Delsarte–Yudin and Cohn–Woo three-point bounds for 45 particles on the sphere S³ with the softened repulsion 1/(r² + 0.8)³

N = 45 classical particles lie on the unit sphere in ℝ⁴, and r is the chord between two. The energy E sums 1/(r² + 0.8)³ over all 990 pairs, and E₀ is its minimum.

Bounds are rounded outwards (lower ones down, upper ones up). The percentages that pairs and triples leave or close come from the printed bounds.

With t = x·y = 1 − r²/2, a pair has f(t) = 1/(2.8 − 2t)³. The zonal polynomials of S³ are P₁ = t, P₂ = (4t² − 1)/3, P₃ = 2t³ − t, P₄ = (16t⁴ − 12t² + 1)/5, P₅ = (16t⁵ − 16t³ + 3t)/3, P₆ = (64t⁶ − 80t⁴ + 24t² − 1)/7, … By the addition theorem, each structure factor S_k = 1 + (2/45) Σ_pairs P_k(t) is a sum of squares. For h = Σ c_k P_k,
E = 1012.5 c₀ − 22.5 h(1) + Σ_pairs (f − h) + 22.5 Σ_(k≥1) c_k S_k,
so E₀ ≥ 1012.5 c₀ − 22.5 h(1) if h ≤ f and c₁, c₂, … ≥ 0.

Where should h touch f? The uniform moments are ⟨t^j⟩ = 0, 1/4, 0, 1/8, 0, 5/64, 0, 7/128, … If S₁ to S_m vanished, a particle's 44 partners would have Σ t^j = 45⟨t^j⟩ − 1 = −1, 41/4, −1, 37/8, −1, 161/64, −1, 187/128, … up to j = m. Rule m, the Gauss or Radau quadrature for these sums, puts w partners at each root t of a polynomial. As f's derivatives are nonnegative, its Hermite interpolant there is an h ≤ f. Each has c_k ≥ 0, and proves E₀ ≥ 22.5 Σ w f. The last column is the rule's own 1 + Σ w P_(m+1)(t), which no real configuration can make negative. All entries are calculated from the unrounded t and w.
m | polynomial | t (w) | f(t) | lower bound | S_(m+1)
1 | 44t + 1 | −0.023 (44) | 0.04341 | 42.9 | −14
2 | (t + 1)(172t − 37) | −1 (8.61), 0.215 (35.39) | 0.009042, 0.07514 | 61.5 | −15
3 | 160t² + 12t − 37 | −0.520 (21.33), 0.445 (22.67) | 0.01766, 0.1434 | 81.6 | −7.0
4 | (t + 1)(222t² − 50t − 37) | −1 (2.97), −0.311 (23.65), 0.536 (17.38) | 0.009042, 0.02496, 0.1939 | 89.71 | −6.8
5 | 62t³ + 12t² − 27t − 2 | −0.730 (10.05), −0.073 (21.03), 0.609 (12.91) | 0.01294, 0.03914, 0.2524 | 94.78 | −3.1
6 | (t + 1)(80t³ − 6t² − 30t + 1) | −1 (1.23), −0.593 (12.71), 0.033 (18.81), 0.635 (11.25) | 0.009042, 0.01579, 0.04896, 0.2789 | 96.087 | −1.4
7 | 48t⁴ + 32t³ − 24t² − 12t + 1 | −0.882 (3.34), −1/2 (12.5), 0.074 (17.38), 0.641 (10.78) | 0.01052, 0.01822, 0.05357, 0.2864 | 96.321 | 3.3
At m = 8, the rule has a root outside (−1, 1). Rule 7 has S₉ = 5.0, S₁₀ = −2.0, S₁₁ = −0.93, S₁₂ = 1.8, S₁₃ = 0.57. Imposing S_k ≥ 0 up to k = 24 gives 96.387.

For an explicit h of degree 5, round the nodes to −0.7, −0.7, −0.1, −0.1, 0.6, 0.6 (doubled where h is tangent). Calculated unrounded and shown to 5 decimals, f's divided differences are
order 0: 0.0135, 0.0135, 0.03704, 0.03704, 0.24414, 0.24414
order 1: 0.01928, 0.03923, 0.07407, 0.29586, 0.91553
order 2: 0.03325, 0.05807, 0.31684, 0.88524
order 3: 0.04136, 0.19905, 0.81199
order 4: 0.1213, 0.47149
order 5: 0.26938
h = 0.0135 + 0.01928(t + 0.7) + 0.03325(t + 0.7)² + 0.04136(t + 0.7)²(t + 0.1) + 0.1213(t + 0.7)²(t + 0.1)² + 0.26938(t + 0.7)²(t + 0.1)²(t − 0.6)
= 0.04512 + 0.0887t + 0.09401t² + 0.18696t³ + 0.39068t⁴ + 0.26938t⁵
= 0.11746 + 0.26635 P₁ + 0.29027 P₂ + 0.22817 P₃ + 0.12209 P₄ + 0.05051 P₅.
Here f − h = (t + 0.7)²(t + 0.1)²(t − 0.6)² f⁽⁶⁾(ξ)/720 ≥ 0, h(1) = 1.075 and E₀ ≥ 94.7.

Could real particles follow rule 7? Call its shells A, B, C, D. The polynomials ℓ_a = Σ ℓ_ak P_k that are 1 on shell a and 0 on the others are 0.0543 − 0.3414 P₁ + 0.2904 P₂ − 0.8998 P₃, 0.3333 − 0.3333 P₁ + 0.5 P₂ + 2 P₃, 0.314 − 0.1752 P₁ − 1.7841 P₂ − 1.6066 P₃, 0.2984 + 0.85 P₁ + 0.9938 P₂ + 0.5065 P₃. Sums of their products would be uniform averages, so a pair in shell c, at t, would carry 45 Σ ℓ_ak ℓ_bk P_k(t)/n_k − ℓ_a(1)δ_bc − ℓ_b(1)δ_ac triangles with the other sides a and b, where n_k = 1, 4, 9, 16 counts harmonics. The table uses the unrounded t and ℓ, and takes each triangle on one of its sides.
ab on c | Gram determinant | count
AA on A | −2.704 | −0.049
AB on A | −1.583 | 0.173
AC on A | −0.446 | −0.387
AD on A | 0.031 | 2.601
BB on A | −0.718 | −0.73
BC on A | 0.032 | 5.417
BD on A | 0.127 | 7.639
CC on A | 0.202 | 11.775
CD on A | −0.278 | 0.578
DD on A | −1.326 | −0.04
BB on B | 0 | 2.188
BC on B | 0.531 | 5.375
BD on B | 0.409 | 4.133
CC on B | 0.734 | 6.08
CD on B | 0.286 | 4.482
DD on B | −0.484 | 0.123
CC on C | 0.985 | 5.248
CD on C | 0.585 | 4.502
DD on C | 0.232 | 2.942
DD on D | 0.293 | 4.903
The count is negative for AA on A, AC on A, BB on A and DD on A. The count is positive, although a negative determinant forbids the triangle, for AB on A, CD on A and DD on B.

For three distinct particles x, y, z let u = x·y, v = x·z, p = y·z − uv and q = (1 − u²)(1 − v²). The zonal polynomials of the azimuths about x become Q₀ = 1, Q₁ = p, Q₂ = (3p² − q)/2, Q₃ = (5p³ − 3pq)/2, Q₄ = (35p⁴ − 30p²q + 3q²)/8, Q₅ = (63p⁵ − 70p³q + 15pq²)/8, … Averaged over triples, M_k[i, j] = 43⟨u^i v^j Q_k⟩ + ⟨u^(i+j) (1 − u²)^k⟩ is positive semidefinite, by the same addition theorem, and the Gram determinant requires q ≥ p². A semidefinite program adds this up to total degree D, and interval arithmetic verifies its bound.
D | moments | nearest shells t (w) with w > 0.06, uncertified | lower bound | seconds
14 | 146 | …, −0.59 (8.6), −0.46 (2.4), −0.15 (7.3), 0.13 (12.8), 0.64 (10.5) | 96.389 | 5.1
16 | 203 | …, −0.11 (7.6), 0.13 (11.6), 0.47 (0.5), 0.65 (10.2), 0.74 (0.1) | 96.419 | 12

The best of 1000 numerical descents has, numerically, 4 kinds of site (20 + 10 + 10 + 5), with t from −1 to 0.719. Its verified energy gives 96.419 ≤ E₀ ≤ 96.615. Random positions average 131.56, so the correlation energy (the amount that the upper bound saves) is 34.95. Pairs alone leave 0.65% of the correlation energy. Triples close 0.9% of that at D = 14 and 14.0% at D = 16, leaving 0.56%.

At D = 16 the gain over pairs (uncertified) falls to 26% without M₁, 44% without M₂, 57% without M₃ and 93% without M₅. It stays above 95% without any one of q ≥ p², M₀ and M₄. These tests don't cover the other constraints. S₁ to S₁₀ are 0, 0.00011, 0, 0.00014, 0, 0.00014, 0.012, 4.3, 2.4, 0 in the relaxed optimum (where 0 means under 10⁻⁴) and 0, 0, 0.00068, 0.00096, 0.0027, 0.0012, 0.23, 4.6, 1.0, 0.50 in the trial. On the trial, the certificate's slack comes from penalized triangles (75%), M₃ (6%) and smaller terms (19%).